A particle in a polyiamond of 38 triangles

·· ·· ·· ·· ▲A ·· ▲B ·· ·· ·· ·· ··
·· ·· ▼C ▲D ▼E ▲F ▼G ▲H ▼I ·· ·· ··
·· ▼J ▲K ▼L ▲M ▼N ▲O ▼P ▲Q ·· ▲R ··
▼S ▲T ▼U ▲V ▼W ▲X ▼Y ▲Z ▼a ▲b ▼c ▲d
·· ▼e ·· ▼f ▲g ▼h ▲i ▼j ▲k ▼l ·· ··

These equilateral triangles of side 1 are joined along their common edges. Bound the lowest eigenvalue λ₁ of the continuum −∇² with hard walls. Then enclose the next levels.

Bounds are rounded outwards (lower ones down, upper ones up), and the tabulated levels μ are rounded down. Gaps and ratios come from the printed bounds.

The area is 19√3/2, so Faber–Krahn gives λ₁ ≥ 1.104. Along the three lattice directions, chord lengths ℓ are at most (6, 5, 4) in Y; (6, 4, 4) in W and X; (5, 4, 4) in E, F, N and O. Each chord costs at least π²/ℓ², |∇ψ|² is 2/3 of the three squared derivatives' sum, and no triangle, listed or not, has a smaller Σ1/ℓ² than the first, so λ₁ ≥ (2π²/3)(1/36 + 1/25 + 1/16) ≥ 0.8571.

Crouzeix–Raviart functions are linear on each triangle and match only at edge midpoints. Their lowest level μ obeys μu = 16u − 4s, where s sums u over the other edges of an edge's two triangles. By Collatz–Wielandt, the largest s/u for any positive u on the 45 inner edges bounds μ from below:

edge | u | s | s/u ≤
AE | 26 | 43 + 53 = 96 | 3.693
BG | 25 | 52 + 40 = 92 | 3.680
CD | 26 | 43 + 53 = 96 | 3.693
DE | 43 | 26 + 26 + 53 + 53 = 158 | 3.675
DL | 53 | 26 + 43 + 53 + 74 = 196 | 3.699
EF | 53 | 26 + 43 + 52 + 74 = 195 | 3.680
FG | 52 | 25 + 53 + 74 + 40 = 192 | 3.693
FN | 74 | 53 + 52 + 85 + 83 = 273 | 3.690
GH | 40 | 25 + 52 + 24 + 47 = 148 | 3.700
HI | 24 | 40 + 47 = 87 | 3.625
HP | 47 | 40 + 24 + 68 + 40 = 172 | 3.660
JK | 26 | 53 + 43 = 96 | 3.693
KL | 53 | 53 + 26 + 43 + 74 = 196 | 3.699
KU | 43 | 26 + 53 + 32 + 48 = 159 | 3.698
LM | 74 | 53 + 53 + 85 + 82 = 273 | 3.690
MN | 85 | 74 + 74 + 82 + 83 = 313 | 3.683
MW | 82 | 74 + 85 + 66 + 77 = 302 | 3.683
NO | 83 | 74 + 85 + 68 + 80 = 307 | 3.699
OP | 68 | 47 + 83 + 80 + 40 = 250 | 3.677
OY | 80 | 83 + 68 + 77 + 68 = 296 | 3.700
PQ | 40 | 47 + 68 + 33 = 148 | 3.700
Qa | 33 | 40 + 48 + 31 = 119 | 3.607
Rc | 6 | 16 + 6 = 22 | 3.667
ST | 12 | 32 + 12 = 44 | 3.667
TU | 32 | 43 + 12 + 12 + 48 = 115 | 3.594
Te | 12 | 12 + 32 = 44 | 3.667
UV | 48 | 43 + 32 + 66 + 36 = 177 | 3.688
VW | 66 | 82 + 48 + 36 + 77 = 243 | 3.682
Vf | 36 | 48 + 66 + 18 = 132 | 3.667
WX | 77 | 82 + 66 + 77 + 58 = 283 | 3.676
XY | 77 | 80 + 77 + 58 + 68 = 283 | 3.676
Xh | 58 | 77 + 77 + 29 + 31 = 214 | 3.690
YZ | 68 | 80 + 77 + 48 + 45 = 250 | 3.677
Za | 48 | 33 + 68 + 45 + 31 = 177 | 3.688
Zj | 45 | 68 + 48 + 27 + 23 = 166 | 3.689
ab | 31 | 33 + 48 + 16 + 16 = 113 | 3.646
bc | 16 | 6 + 31 + 16 + 6 = 59 | 3.688
bl | 16 | 31 + 16 + 11 = 58 | 3.625
cd | 6 | 6 + 16 = 22 | 3.667
fg | 18 | 36 + 29 = 65 | 3.612
gh | 29 | 58 + 18 + 31 = 107 | 3.690
hi | 31 | 58 + 29 + 27 = 114 | 3.678
ij | 27 | 45 + 31 + 23 = 99 | 3.667
jk | 23 | 45 + 27 + 11 = 83 | 3.609
kl | 11 | 16 + 23 = 39 | 3.546

So μ ≥ 16 − 4×37/10 = 6/5, from GH, OY and PQ. Liu's bound 1/λ₁ ≤ 1/μ + (0.1893h)² allows for what such functions miss on triangles of side h. With h = 1 it gives λ₁ ≥ 1.150. From above, take a continuous piecewise linear ψ with these values on the lattice with h = 1/2, where dots lie on the wall:

                     ·       ·
                   ·   ·   ·   ·
         ·   ·   ·   3   ·   3   ·   ·   ·
           ·   3   6   8   8   6   3   ·
     ·   ·   ·   8  13  14  13   8   ·       ·
       ·   3   8  14  18  18  15   8   ·   ·   ·
 ·   ·   ·   6  12  18  20  19  14   7   ·   0   ·
   ·   1   3   8  14  18  18  16  11   6   2   0   ·
     ·   1   ·   7  12  14  14  11   7   3   ·   ·   ·
       ·   ·   ·   5   7   8   7   5   3   ·
         ·       ·   ·   ·   ·   ·   ·   ·

With Σψ² = 5935 and Σψψ′ = 16099 over neighbouring pairs, λ₁ ≤ 32(17805 − 16099)/(17805 + 16099) ≤ 1.611. On finer meshes, the same two methods give:

h | edges | μ | lower | upper | gap/upper | time
1/2 | 204 | 1.4088 | 1.391 | 1.600 | 13% | 20 ms
1/4 | 864 | 1.4599 | 1.455 | 1.532 | 5.0% | 50 ms
1/8 | 3552 | 1.4797 | 1.478 | 1.509 | 2.1% | 0.1 s
1/16 | 14400 | 1.4876 | 1.487 | 1.500 | 0.87% | 2.4 s (also bounding λ₂ to λ₉)

The finest mesh also proves λ₂ ≥ ρ = 3.33. For a normalized trial state u of energy Λ < ρ and a field σ with div σ = −Λu, let η² = ∫|σ − ∇u|². Lehmann–Goerisch gives 1/λ₁ ≤ 1/Λ + ρη²/(Λ²(ρ − Λ)).

degree | triangles | η² | lower | upper Λ | gap/upper | time
2 | 152 | 0.022 | 1.469 | 1.509 | 2.7% | 20 ms
4 | 152 | 0.0056 | 1.486 | 1.497 | 0.73% | 40 ms
2 | 324, graded | 0.0030 | 1.4904 | 1.4959 | 0.37% | 40 ms
4 | 496, graded | 2.65×10⁻⁵ | 1.493235 | 1.493284 | 0.0033% | 0.2 s

With λ₆ ≥ 7.66 and five trial states of degree 4, the matrix form of the same bound gives:

level | Liu, h = 1/16 | lower | upper | upper over λ₁'s
2 | 3.338 | 3.35495 | 3.35522 | 2.25
3 | 3.973 | 3.99109 | 3.99140 | 2.67
4 | 5.596 | 5.62573 | 5.62665 | 3.77
5 | 6.738 | 6.7758 | 6.7785 | 4.54